Lower bounds from smaller clusters, for charges (−1, −1, −1, +3, −1) of masses (10, 2, 2, 1, 1) in a plane

Five point charges move in a continuous plane, with H = Σ pᵢ²/2mᵢ + Σᵢ<ⱼ qᵢqⱼ/rᵢⱼ and ħ = 1. Particles 1 to 5 have charges −1, −1, −1, +3, −1 and masses 10, 2, 2, 1, 1. E is the bottom of the spectrum, at zero total momentum, with identical particles symmetric in space. Labels such as 14 name groups of particles. Bound E by splitting H.

Bounds are rounded outwards (lower ones down, upper ones up). Gaps, and percentages of them, come from the printed numbers.

If H is split into pieces, E is at least the sum of their ground energies. An attraction −g/r with kinetic energy νk²/2, where the momentum k is conjugate to the separation, has the ground energy −2g²/ν. An isolated pair has ν = 1/mᵢ + 1/mⱼ:
attracting pairs | g | ν | energy alone
14 | 3 | 1.1 | −16.36
24, 34 | 3 | 1.5 | −12
45 | 3 | 2 | −9

Drop the repulsions (12, 13, 15, 23, 25, 35) and divide each particle's kinetic energy equally among its attractions. Rounded down, the pairs get ν₁₄ = 0.35; ν₂₄ = ν₃₄ = 0.75; ν₄₅ = 1.25, so E ≥ −2[9/0.35 + 2 × 9/0.75 + 9/1.25] ≥ −113.83. Better, particle 4 gives 0.6 to 14, 0.2 to 24 and 0.2 to 34. Then ν₁₄ = ν₂₄ = ν₃₄ = 0.7; ν₄₅ = 1, and E ≥ −2[3 × 9/0.7 + 9/1] ≥ −95.15.

At zero total momentum p₁ can be eliminated, and any combination Σcₙpₙ with cⱼ − cᵢ = 1 (and c₁ = 0) is conjugate to the separation of i and j. A semidefinite program picks
k₁₄ = 0.406p₂ + 0.406p₃ + p₄ + 0.386p₅, ν₁₄ = 0.804
k₂₄ = −0.661p₂ + 0.023p₃ + 0.339p₄ + 0.014p₅, ν₂₄ = 1.066
k₃₄ = 0.023p₂ − 0.661p₃ + 0.339p₄ + 0.014p₅, ν₃₄ = 1.066
k₄₅ = −0.014p₂ − 0.014p₃ − 0.184p₄ + 0.816p₅, ν₄₅ = 1.47
To three decimals, Σνk² is 0.599p₂² + 0.599p₃² + 1.099p₄² + 1.099p₅² + 0.201p₂·p₃ + 0.199p₂·p₄ + 0.199p₂·p₅ + 0.199p₃·p₄ + 0.199p₃·p₅ + 0.2p₄·p₅, and twice the kinetic energy is 0.6p₂² + 0.6p₃² + 1.1p₄² + 1.1p₅² + 0.2p₂·p₃ + 0.2p₂·p₄ + 0.2p₂·p₅ + 0.2p₃·p₄ + 0.2p₃·p₅ + 0.2p₄·p₅. Unrounded, the latter minus the former is positive semidefinite. So E ≥ −2[9/0.804 + 2 × 9/1.066 + 9/1.47] ≥ −68.41.

A triple can also keep part of a repulsion. Each takes a positive part of the kinetic form, which fixes its three ν (rounded here, with their shares of the isolated values; the rest of each is spent in triples that lack that pair). Its energy is at least inf (hφ)/φ for its Hamiltonian h and any φ > 0 (Barta). Here log φ is a polynomial of 255 terms in compactified distances, and Bernstein expansions verify the infimum. With optimized shares:
124 (and likewise 134): potential −1.215/r₁₄ − 1.41/r₂₄ + 1/r₁₂, with ν₁₄ = 0.4112 (37%), ν₂₄ = 0.6439 (43%), ν₁₂ = 0.1534 (26%). Its pair 14 alone would have −7.180, and the triple is above −9.426.
145: potential −0.57/r₁₄ − 1.14/r₄₅ + 1/r₁₅, with ν₁₄ = 0.1815 (17%), ν₄₅ = 0.6460 (32%), ν₁₅ = 0.2514 (23%). Its pair 45 alone would have −4.024, and the triple is above −4.107.
234: potential −0.9/r₂₄ − 0.9/r₃₄ + 1/r₂₃, with ν₂₄ = 0.3677 (25%), ν₃₄ = 0.3677 (25%), ν₂₃ = 0.1560 (16%). Its pair 24 alone would have −4.406, and the triple is above −4.859.
245 (and likewise 345): potential −0.69/r₂₄ − 0.93/r₄₅ + 1/r₂₅, with ν₂₄ = 0.2955 (20%), ν₄₅ = 0.5205 (26%), ν₂₅ = 0.2732 (18%). Its pair 45 alone would have −3.323, and the triple is above −3.380.
So E ≥ −2 × 9.426 − 4.107 − 4.859 − 2 × 3.380 ≥ −34.58.

From above, 300 correlated Gaussians give E ≤ −30.60, in ball arithmetic. Relative to that energy:
pieces | E ≥ | gap | seconds
pairs, equal shares | −113.83 | 272% | –
pairs, tuned shares | −95.15 | 211% | –
pairs, mixed momenta | −68.41 | 124% | 0.02
triples | −34.58 | 13% | 240
Thus −34.58 ≤ E ≤ −30.60, from the row for triples. Triples close 89% of the gap that pairs leave.

The rest is uncertified. The triples' own trial energies add up to −34.13, so up to about 11% of their gap comes from bounding them, and the rest from the splitting. With the repulsions dropped, the best triples would give about −66.0. In the Gaussian state the repulsion is 10.8 (12, 13), 1.85 (15), 3.99 (23) and 3.14 (25, 35), or 52% of the pairs' gap of 37.81. Each triple's mean in that state exceeds its bound. The last column is the loss, relative to |E|, of the best splitting without that triple and its copies.
triple | mean | excess, over all copies | loss without it
124 (×2) | −8.670 | 1.512 | 43%
145 | −3.552 | 0.555 | 12%
234 | −4.062 | 0.797 | 12%
245 (×2) | −2.826 | 1.108 | 17%

The relaxations' optimal ⟨1/r⟩, beside the Gaussian state's:
pairs | coupling | pairs' optimum | triples' optimum | Gaussians
12, 13 | +1 | dropped | 4.5 | 5.42
14 | −3 | 14.9 | 11 | 11.0
15 | +1 | dropped | 2.5 | 1.85
23 | +1 | dropped | 2.8 | 3.99
24, 34 | −3 | 11.3 | 6.9 | 6.94
25, 35 | +1 | dropped | 1.6 | 1.57
45 | −3 | 8.16 | 3.8 | 2.09